An electron in a layer with a magnetic field: hypervirial bounds

In effective atomic units, H = −½ d²/dz² + 2(z − 0.5)² acts in the 1D continuum region 0 < z < 1, with ψ = 0 on both walls. A magnetic field B = 2 lies in the plane of the walls, and the momentum along them centres its parabola at z = 0.5. Use moments of the density to locate E, the second level, and its force on the wall at z = R = 1, meaning −∂E/∂R at fixed potential.

Bounds, including intermediate ones, are rounded outwards (lower ones down, upper ones up). Gaps come from the printed numbers.

With z = x and e = 2E, u = ψ obeys −u″ + Qu = eu, where Q = 1 − 4x + 4x². Let ∫u² dx = 1 and w = u′(1)². For g(0) = 0, the commutator with g∂ + ∂g gives ⟨Dg⟩ = g(1)w, where Dg = ½g‴ + 2(e − Q)g′ − Q′g. So
  g = x: w = 2e − 2 + 12⟨x⟩ − 16⟨x²⟩
  g = x²: w = 4e⟨x⟩ − 4⟨x⟩ + 20⟨x²⟩ − 24⟨x³⟩
  g = x³: w = 6e⟨x²⟩ + 3 − 6⟨x²⟩ + 28⟨x³⟩ − 32⟨x⁴⟩
  g = x⁴: w = 8e⟨x³⟩ + 12⟨x⟩ − 8⟨x³⟩ + 36⟨x⁴⟩ − 40⟨x⁵⟩
  g = x⁵: w = 10e⟨x⁴⟩ + 30⟨x²⟩ − 10⟨x⁴⟩ + 44⟨x⁵⟩ − 48⟨x⁶⟩
  g = x⁶: w = 12e⟨x⁵⟩ + 60⟨x³⟩ − 12⟨x⁵⟩ + 52⟨x⁶⟩ − 56⟨x⁷⟩
  g = x⁷: w = 14e⟨x⁶⟩ + 105⟨x⁴⟩ − 14⟨x⁶⟩ + 60⟨x⁷⟩ − 64⟨x⁸⟩
If Dg > 0 inside and g(1) ≤ 0, the two sides have opposite signs, so no level has that e. Dg is linear in e, so checking two energies excludes all between. The windows below are placed knowing the levels, from local-energy bounds.

g = −2x² + x³ + 25x⁴ − 59x⁵ + 49x⁶ − 14x⁷ has g(1) = 0 and
  Dg = e(−8x + 6x² + 200x³ − 590x⁴ + 588x⁵ − 196x⁶) + 3 + 308x − 1816x² + 2816x³ − 12x⁴ − 4184x⁵ + 5576x⁶ − 3584x⁷ + 896x⁸.
At e = 17 that is 3 + 172x − 1714x² + 6216x³ − 10042x⁴ + 5812x⁵ + 2244x⁶ − 3584x⁷ + 896x⁸, which stays above 1.5 on 0 < x < 1, coming closest near x = 0.35.
At e = 23 that is 3 + 124x − 1678x² + 7416x³ − 13582x⁴ + 9340x⁵ + 1068x⁶ − 3584x⁷ + 896x⁸, which stays above 1 on 0 < x < 1, coming closest near x = 0.23.
This excludes 17 ≤ e ≤ 23.

g = x − 10x² − 14x³ + 185x⁴ − 382x⁵ + 308x⁶ − 88x⁷ has g(1) = 0 and
  Dg = e(2 − 40x − 84x² + 1480x³ − 3820x⁴ + 3696x⁵ − 1232x⁶) − 44 + 2272x − 11592x² + 16848x³ + 1688x⁴ − 27904x⁵ + 35584x⁶ − 22528x⁷ + 5632x⁸.
At e = 26 that is 8 + 1232x − 13776x² + 55328x³ − 97632x⁴ + 68192x⁵ + 3552x⁶ − 22528x⁷ + 5632x⁸, which stays above 3.5 on 0 < x < 1, coming closest near x = 0.27.
At e = 28 that is 12 + 1152x − 13944x² + 58288x³ − 105272x⁴ + 75584x⁵ + 1088x⁶ − 22528x⁷ + 5632x⁸, which stays above 0.73 on 0 < x < 1, coming closest near x = 0.26.
This excludes 26 ≤ e ≤ 28.

Local-energy bounds show that the second level is the only one between e = 28 and 64, with the next Δ ≈ 49.4 higher. For each degree of g, linear programs extend chains of excluded windows inwards from those two values until the steps become small, each aimed part of the way to the known level and checked exactly. On what is left, any g with g(1) = 1 puts w between the extremes of Dg.
degree | new windows | e ≥ | e ≤ | gap/Δ | w ≥ | w ≤ | seconds
4 | 0 | 28 | 64 | 0.73 | – | – | 0.05
6 | 0 | 28 | 64 | 0.73 | – | – | 0.06
8 | 1 | 28 | 64 | 0.73 | – | – | 0.1
10 | 2 | 37 | 64 | 0.55 | – | – | 0.2
12 | 13 | 39.1 | 40.4 | 0.026 | 77.2 | 79.6 | 0.5
14 | 13 | 39.72 | 39.84 | 0.0024 | 78.32 | 78.54 | 0.7
16 | 14 | 39.7572 | 39.7636 | 1.3e-4 | 78.386 | 78.399 | 0.9
The best of these give 19.8786 ≤ E ≤ 19.8818, and the force w/(2R³) = w/2 lies between 39.1930 and 39.1995.

The eigenfunction has e ≈ 39.76, ⟨x⟩ ≈ 0.5000 and ⟨x²⟩ ≈ 0.3205 (uncertified), so the first relation reads w ≈ 79.52 − 2.00 + 6.00 − 5.13 ≈ 78.4.